Freezing one spin at a time: a lower bound for a seven-site cluster with 16 bonds in the Hubbard model

The seven sites have one orbital each, and the 16 bonds are 1–2–…–7, 1–3, 1–5, 1–6, 1–7, 2–5, 2–7, 3–5, 3–6, 4–6 and 4–7. The Hamiltonian is H = −Σ tᵢⱼhᵢⱼ + U Σ nᵢ↑nᵢ↓, where hᵢⱼ = Σσ (c†ᵢσ cⱼσ + h.c.) hops along a bond. The hopping tᵢⱼ is −0.3 on 2–3, 2–5, 3–4 and 4–5, and −1 on the other bonds, with U = 8.

We bound E₀, the lowest energy of this finite lattice model with eight electrons, from below using only 7×7 matrices.

Bounds are rounded outwards (lower ones down, upper ones up), unless marked “about”. Gaps and percentages come from the printed numbers.

The one-electron levels are −1.856, −1.618, −1, −0.949, 0.618, 0.849 and 3.956, so eight free electrons close a shell below a gap of 1.567. Minimizing the one-body part and the interaction separately gives about −2.85. From above, the best determinant found, which breaks spin symmetry with |n↑ − n↓| up to 0.93, gives 3.910 and a Lanczos vector of spin 0 over 1225 determinants gives E₀ ≤ 2.497, a correlation energy of 1.413.

Every multiplet has a state with four electrons of each spin. Write H = H↑ + H↓, where H↑ has the up spins' one-body terms and half of the interaction. The down electrons don't move in H↑ (a Falicov–Kimball model), so its minimum is found by freezing them on four sites, raising those by 4, and filling the lowest four levels. H↓ has the same minimum. There are 35 patterns, in 15 symmetry classes, and all were bounded in interval arithmetic in <0.01 s. These are the lowest eight and the highest two. A bond is cut if just one of its ends holds a frozen electron.

frozen on | equivalent patterns | bonds cut | moving electrons there | energy ≥
{1, 3, 4, 7} | 4 | 10 | 1.23 | 0.8503
{2, 3, 4, 7} | 2 | 9 | 1.29 | 0.9529
{1, 2, 4, 6} | 1 | 12 | 1.22 | 0.9678
{1, 2, 3, 4} | 4 | 10 | 1.28 | 1.0894
{1, 2, 6, 7} | 2 | 8 | 1.26 | 1.1528
{1, 3, 6, 7} | 2 | 9 | 1.23 | 1.1971
{2, 3, 4, 5} | 1 | 8 | 1.32 | 1.2569
{1, 2, 4, 7} | 2 | 9 | 1.31 | 1.2644
{1, 2, 3, 5} | 2 | 7 | 1.16 | 1.7621
{1, 3, 5, 6} | 1 | 8 | 1.26 | 1.9298

With {1, 3, 4, 7} frozen, the filled levels are −1.250, −0.303, 0.081 and 2.323, and the next is 3.766. Before rounding, the filled levels add up to the table's first energy, so E₀ ≥ 2×0.8503 = 1.7006. That closes 85% of the distance from −2.85 to the upper bound and leaves 56% of the correlation energy.

Nothing yet makes the frozen and the moving electrons share one density, as the two spins do at Sᶻ = 0 in any multiplet. Adding Σ wᵢ(nᵢ↑ − nᵢ↓) to H↑ and subtracting it from H↓ leaves H unchanged, and keeps the halves mirror images. A moving electron now pays wᵢ and a frozen one −wᵢ. The table gives mean densities per spin and site for the pattern above, each rounded on its own, and tuned values of w, with w₁ = 0.

equivalent sites | frozen | moving | trial state | w
1, 6 | 1/2 | 0.66 | 0.59 | 0
2, 4 | 1/2 | 0.56 | 0.55 | −0.12
3, 5 | 1/2 | 0.60 | 0.56 | 0.19
7 | 1 | 0.35 | 0.60 | −0.29

lowest patterns now | bonds cut | filled levels' sum ≥ | Σw over the pattern | energy ≥
{1, 3, 4, 7} | 10 | 0.8236 | −0.22 | 1.0436
{2, 3, 4, 5} | 8 | 1.1844 | 0.14 | 1.0444
{1, 2, 3, 6} | 9 | 1.1194 | 0.07 | 1.0494
{1, 3, 5, 7} | 11 | 1.1404 | 0.09 | 1.0504
{1, 3, 4, 5} | 9 | 1.3136 | 0.26 | 1.0536
{1, 2, 3, 4} | 10 | 1.0154 | −0.05 | 1.0654

So E₀ ≥ 2×1.0436 = 2.0872, and the gap shrinks by 49%, to 29% of the correlation energy. For other U and electron numbers N the same steps give:

U | N | a lowest pattern at w = 0 | bonds cut | E₀ ≥ | with tuned w | E₀ ≤ (determinant)
−4 | 8 | {1, 3, 6, 7} | 9 | −22.262 | −22.007 | −20.802
0.5 | 8 | {2, 3, 4, 7} | 9 | −9.835 | −9.716 | −9.680
2 | 8 | {2, 3, 4, 7} | 9 | −7.033 | −6.659 | −6.198
4 | 8 | {2, 3, 4, 7} | 9 | −3.729 | −3.304 | −1.952
16 | 8 | {1, 3, 4, 7} | 10 | 10.845 | 11.203 | 13.067
8 | 2 | {2} | 4 | −3.618 | −3.510 | −3.474
8 | 4 | {3, 5} | 8 | −6.411 | −5.699 | −5.423
8 | 6 | {2, 4, 7} | 8 | −6.790 | −5.734 | −4.139
8 | 10 | {1, 3, 5, 6, 7} | 8 | 15.680 | 15.977 | 17.423
8 | 12 | {1, 2, 3, 5, 6, 7} | 4 | 32.383 | 32.802 | 33.351